Temple and Lehmann bounds for a Coulomb potential with an exponential core in the s wave

In the continuum in three dimensions, H = −½∇² + V(r) in atomic units, with V(r) = −1/r + 0.5e^(−0.5r). Bound the lowest level E with ℓ = 0, using N-term polynomials in r times r e^(−0.8r) or in r² times r e^(−0.15r²) as reduced radial functions. Errors are relative to the binding energy.

Bounds are rounded outwards (lower ones down, upper ones up), and Temple's parameter ρ is rounded down. Errors and the gap come from the printed numbers.

Temple's bound, E ≥ ⟨H⟩ − σ²/(ρ − ⟨H⟩) with σ² = ⟨H²⟩ − ⟨H⟩², follows from (H − E)(H − ρ) ≥ 0. It needs a ρ above ⟨H⟩ and no higher than the rest of this sector's spectrum. Interval arithmetic shows V ≥ −1/r. That Coulomb potential, a constant plus ½[−b/r] with b = 2, adds ½[−b²/(2n + 2)²] to that constant for n nodes. It therefore has its second level at ½[−(2/4)²] ≈ −0.1250, so take ρ = −0.125. For reference, node counting gives −0.261139728 < E < −0.261139727. The tables give the N-term Ritz upper bound, that state's variance and Temple bound, and Lehmann's lower bound. Brackets give errors from the middle of the node count's interval.

For u = r e^(−0.8r), Hu/u = −0.2/r − 0.32 + 0.5e^(−0.5r). ⟨1/r⟩ = 4/5 = 0.8 and ⟨e^(−0.5r)⟩ = 4096/9261 ≈ 0.4422848504, so ⟨H⟩ ≈ −0.25885757. The square is 0.04/r² + 0.128/r + 0.1024 − 0.2e^(−0.5r)/r − 0.32e^(−0.5r) + 0.25e^(−r), so ⟨H²⟩ ≈ 0.0512000 + 0.1024000 + 0.1024000 − 0.0928798 − 0.1415312 + 0.0582613 ≈ 0.0798503 and σ² ≈ 0.0128431. Temple subtracts 0.0128431/0.133858 ≈ 0.09595.
With u normalized and ru added, the matrices of 1, H and H² are S ≈ [[1, 1.875], [1.875, 4.6875]], H ≈ [[−0.258858, −0.484082], [−0.484082, −0.773252]] and G ≈ [[0.0798503, 0.201295], [0.201295, 0.73512]]. From the unrounded entries, Ritz's equation is λ² + 0.146209λ − 0.0291614 ≈ 0. Lehmann's bound, the best Temple bound in the span, is the root below ρ of det(G − ρH − λ(H − ρS)), here λ² − 0.645103λ − 0.281714 ≈ 0.
N | Ritz | its σ² | its Temple bound | Lehmann
1 | −0.2588 (0.90%) | 0.0128 | −0.355 (36%) | −0.355 (36%)
2 | −0.2588 (0.90%) | 0.0125 | −0.353 (35%) | −0.299 (14%)
3 | −0.26092 (0.084%) | 0.00216 | −0.277 (6.1%) | −0.2643 (1.2%)
4 | −0.261101 (0.015%) | 0.000536 | −0.2651 (1.5%) | −0.26183 (0.26%)
6 | −0.2611382 (0.00058%) | 0.00003426 | −0.26139 (0.096%) | −0.261175 (0.014%)
8 | −0.261139648 (0.000030%) | 2.46×10⁻⁶ | −0.261158 (0.0070%) | −0.2611418 (0.00079%)
At N = 8 (60 ms), the Ritz state's innermost 1% of probability carries 89% of σ², and its outermost 1% carries under 1%. The node count's ρ = −0.088 would take Lehmann's bound to −0.2611412 (0.00056%).

For u = r e^(−0.15r²), Hu/u = −1/r + 0.45 − 0.045r² + 0.5e^(−0.5r). ⟨1/r⟩ = √30/(5√π) ≈ 0.618039, ⟨r²⟩ = 5 and ⟨e^(−0.5r)⟩ ≈ 0.389830, so ⟨H⟩ ≈ −0.198124. The square is 1/r² − 0.9/r + 0.2025 + 0.09r − 0.0405r² + 0.002025r⁴ − e^(−0.5r)/r + 0.45e^(−0.5r) − 0.045r²e^(−0.5r) + 0.25e^(−r), so ⟨H²⟩ ≈ 0.60000 − 0.55623 + 0.20250 + 0.18541 − 0.20250 + 0.08438 − 0.29868 + 0.17542 − 0.06256 + 0.04423 ≈ 0.1720 and σ² ≈ 0.1327. Temple subtracts 0.1327/0.07312 ≈ 1.815.
Adding r²u gives S ≈ [[1, 5], [5, 41.6667]], H ≈ [[−0.198124, −0.990024], [−0.990024, −2.44707]] and G ≈ [[0.171967, 0.363703], [0.363703, 3.06765]]. From the unrounded entries, Ritz's equation is λ² + 0.0481193λ − 0.0297195 ≈ 0. Lehmann's is λ² + 1.13286λ − 1.04119 ≈ 0.
N | Ritz | its σ² | its Temple bound | Lehmann
1 | −0.198 (24%) | 0.133 | −2.02 (674%) | −2.02 (674%)
2 | −0.198 (24%) | 0.133 | −2.02 (674%) | −1.74 (566%)
3 | −0.2275 (13%) | 0.1386 | −1.58 (505%) | −1.127 (332%)
4 | −0.2291 (12%) | 0.1499 | −1.67 (540%) | −1.067 (309%)
6 | −0.2394 (8.3%) | 0.1625 | −1.66 (536%) | −0.895 (243%)
8 | −0.2448 (6.3%) | 0.170 | −1.67 (540%) | −0.815 (212%)
At N = 8 (1.6 s), the Ritz state's innermost 1% of probability carries 82% of σ², and its outermost 1% carries 1%.

With ρ = −0.125, the tables give at best −0.2611418 ≤ E ≤ −0.261139648, a gap of 0.00082%.